Moment hierarchy for the spin-1/2 XXZ model in a field on a modulated diamond lattice, J = (0.3, 1, 0.5, 1), Δ = 0.5, h = 2

Spins 1/2 with Pauli matrices X, Y, Z sit on an infinite diamond lattice with a periodic pattern of couplings. Its 3D cell has eight sites (A1 to A4, B1 to B4), and A4(−1,−1,0) is A4 shifted by (−1,−1,0) cells. Each cell's 16 bonds form four symmetry classes:
class 1, J₁ = 0.3: A1–A4(−1,−1,0), A2–A3 (making dimers)
class 2, J₂ = 1: A1–B1, A1–B3, A2–B2, A2–B4(0,0,1), A3–B1(0,1,0), A3–B3(0,1,1), A4–B2, A4–B4 (making chains)
class 3, J₃ = 0.5: A1–A4(0,−1,0), A2–A3(1,0,0) (making dimers)
class 4, J₄ = 1: B1–B2, B1–B2(−1,0,0), B3–B4, B3–B4(−1,0,0) (making chains)
H = Σ J (XᵢXⱼ + YᵢYⱼ + Δ ZᵢZⱼ) − h Σ Zᵢ counts each bond once, with Δ = 0.5 and h = 2. Bound the ground-state energy per site, e.

Bounds and proved ranges are rounded outwards (lower ends down, upper ends up), and the levels in the term-by-term sum down. Gaps and percentages come from the printed numbers.

Let t₁, t₂, t₃, t₄ be the means of ⟨XX + YY⟩ over each class, z₁, z₂, z₃, z₄ those of ⟨ZZ⟩ over each class and m(A), m(B) those of ⟨Z⟩ over each letter's sites. Then e = 0.075 t₁ + t₂ + 0.125 t₃ + 0.5 t₄ + 0.0375 z₁ + 0.5 z₂ + 0.0625 z₃ + 0.25 z₄ − m(A) − m(B). Averaged over spin rotations about z, a bond has ⟨XX⟩ = ⟨YY⟩ = t/2. Let each bond take the field (5/7)|J| from an A site and 0.5 |J| from a B site. One bond splits into blocks with ZZ = −1 and 1, with levels −0.75, 0.45, −39/140, 81/140 in class 1; −0.5 ± √(2² + (3/14)²), −5/7, 12/7 in class 2; −1.25, 0.75, −13/28, 27/28 in class 3; −2.5, 1.5, −0.5, 1.5 in class 4. Term by term, e ≥ −(1/4) × 0.75 − 2.5115 − (1/4) × 1.25 − (1/2) × 2.5 = −4.2615.

Any state bounds e from above. These repeat a unit along the given cell vectors, perhaps with commuting or disjoint gates on top, so that interval arithmetic can evaluate them on the infinite lattice.
optimized unit | repeated by | e ≤
eight unentangled spins | (1,0,0) (0,1,0) (0,0,1) | −2.1087
eight spins with 16 commuting gates exp(−iθSᶻSᶻ), one a bond, in local axes | (1,0,0) (0,1,0) (0,0,1) | −2.3337
one 16-site cluster | (2,0,0) (0,1,0) (0,0,1) | −2.2902
one 16-site cluster joined by one 4-site and four 3-site gates | (1,1,0) (1,0,−1) (1,−1,0) | −2.3533

The matrix ⟨P†Q⟩ over any list of operators is positive semidefinite in every state. A ground state averaged over symmetries keeps its energy, so entries can be equated under translations and 8 point operations, and many vanish or coincide by spin symmetries and time reversal. Optimizing over the remaining entries, or moments, is a semidefinite program, whose dual certificate is verified in interval arithmetic. Lists are centred on A1 and B1, with 1 included, and reach is the sum of an operator's sites' distances from the centre, in bonds. For example, with A1, A4(−1,−1,0), B1, A4(0,−1,0) as sites 0 to 3, the matrix's real part includes
P \ Q | X₀ | X₁ | X₂ | iZ₀Y₂ | iZ₀Y₃
X₀ | 1 | (1/2)t₁ | (1/2)t₂ | (1/2)t₂ | (1/2)t₃
X₁ | (1/2)t₁ | 1 | ⟨X₁X₂⟩ | 0 | 0
X₂ | (1/2)t₂ | ⟨X₁X₂⟩ | 1 | −z₂ | 0
iZ₀Y₂ | (1/2)t₂ | 0 | −z₂ | 1 | ⟨Y₂Y₃⟩
iZ₀Y₃ | (1/2)t₃ | 0 | 0 | ⟨Y₂Y₃⟩ | 1

rung | operators added (how many at each centre) | moments | e ≥ | relative gap to −2.3533 | seconds
1 | X, Y, Z to reach 1 (15+15); H's own bond strings to reach 1 (12+12) | 47 | −2.7272 | 16% | <0.1
2 | X, Y, Z to reach 2 (51+51) | 209 | −2.7272 | 16% | 0.1
3 | other Pauli strings on bonds to reach 1 (24+24) | 291 | −2.5538 | 8.5% | 0.1
4 | products of spins two steps apart to reach 2 (162+162) | 1352 | −2.4785 | 5.3% | 2
5 | three-spin products to reach 2 (162+162) | 1392 | −2.4601 | 4.5% | 2
6 | H's own bond strings to reach 3 (48+48) | 2891 | −2.4558 | 4.4% | 13
Three-spin products live on connected triples.

Starting from rung 5's −2.4601, each group of operators is either dropped or extended by one shell:
operators | e ≥ if dropped | next reach (how many) | moments | e ≥ if extended
X, Y, Z | −2.4631 | not run | – | –
H's own bond strings | −2.4601 | 3 (48+48) | 2891 | −2.4558
other Pauli strings on bonds | −2.4617 | not run | – | –
products of spins two steps apart | −2.4983 | not run | – | –
three-spin products | −2.4785 | not run | – | –
Dropping products of spins two steps apart costs most, 0.0382 or 36% of that rung's gap. Adding other Pauli strings on bonds gained 0.1734 at first, but only 0.0016 of that is lost by dropping them now.

Rung 6 raises the −4.2615 found by hand to −2.4558, with a separate certificate that isn't printed. So −2.4558 ≤ e ≤ −2.3533, which is 0.2446 to 0.3471 below the unentangled state's −2.1087. Diagonalizing 16 sites with periods (2,0,0) (0,1,0) (0,0,1) gives an uncertified −2.4275. Minimizing and maximizing a mean under rung 5 and e ≤ −2.3533 bounds it too.
symmetry-averaged mean | rung 6, uncertified | best trial state | proved range
t₁ | −0.730 | −0.674 | −1.262 to 0.070
t₂ | −1.042 | −0.978 | −1.244 to −0.739
t₃ | −0.807 | −0.707 | not run
t₄ | −1.036 | −0.994 | not run
z₁ | 0.110 | 0.191 | not run
z₂ | −0.161 | −0.099 | not run
z₃ | 0.062 | 0.162 | not run
z₄ | −0.199 | −0.155 | not run
m(A) | 0.425 | 0.450 | not run
m(B) | 0.193 | 0.218 | −0.083 to 0.470
XX on A1–B2 (2 steps) | 0.393 | not run | 0.166 to 0.522
XX on A1–A1(1,0,0) (2 steps) | 0.363 | not run | −0.070 to 0.559
XX on A1–A4 (3 steps) | −0.376 | not run | −0.682 to 0.105
XX on A1–A2(0,−1,0) (3 steps) | −0.378 | not run | not run
XX on A1–A1(0,1,0) (4 steps) | 0.449 | not run | not run

At other values of h, rung 5 and a state with commuting gates, its repeating unit and angles chosen afresh for each row, give these bounds, beside some of the rung's uncertified means:
h | e ≥ | e ≤ | relative gap | m(A) | m(B) | XX on A1–B2
0.5 | −2.1803 | −2.0295 | 7.4% | 0.10 | 0.04 | 0.41
1 | −2.2334 | −2.0896 | 6.9% | 0.20 | 0.08 | 0.41
1.5 | −2.3260 | −2.1906 | 6.2% | 0.32 | 0.13 | 0.40
2.5 | −2.6358 | −2.5201 | 4.6% | 0.53 | 0.26 | 0.37
3 | −2.8540 | −2.7512 | 3.7% | 0.63 | 0.33 | 0.34
4 | −3.4242 | −3.3535 | 2.1% | 0.79 | 0.53 | 0.26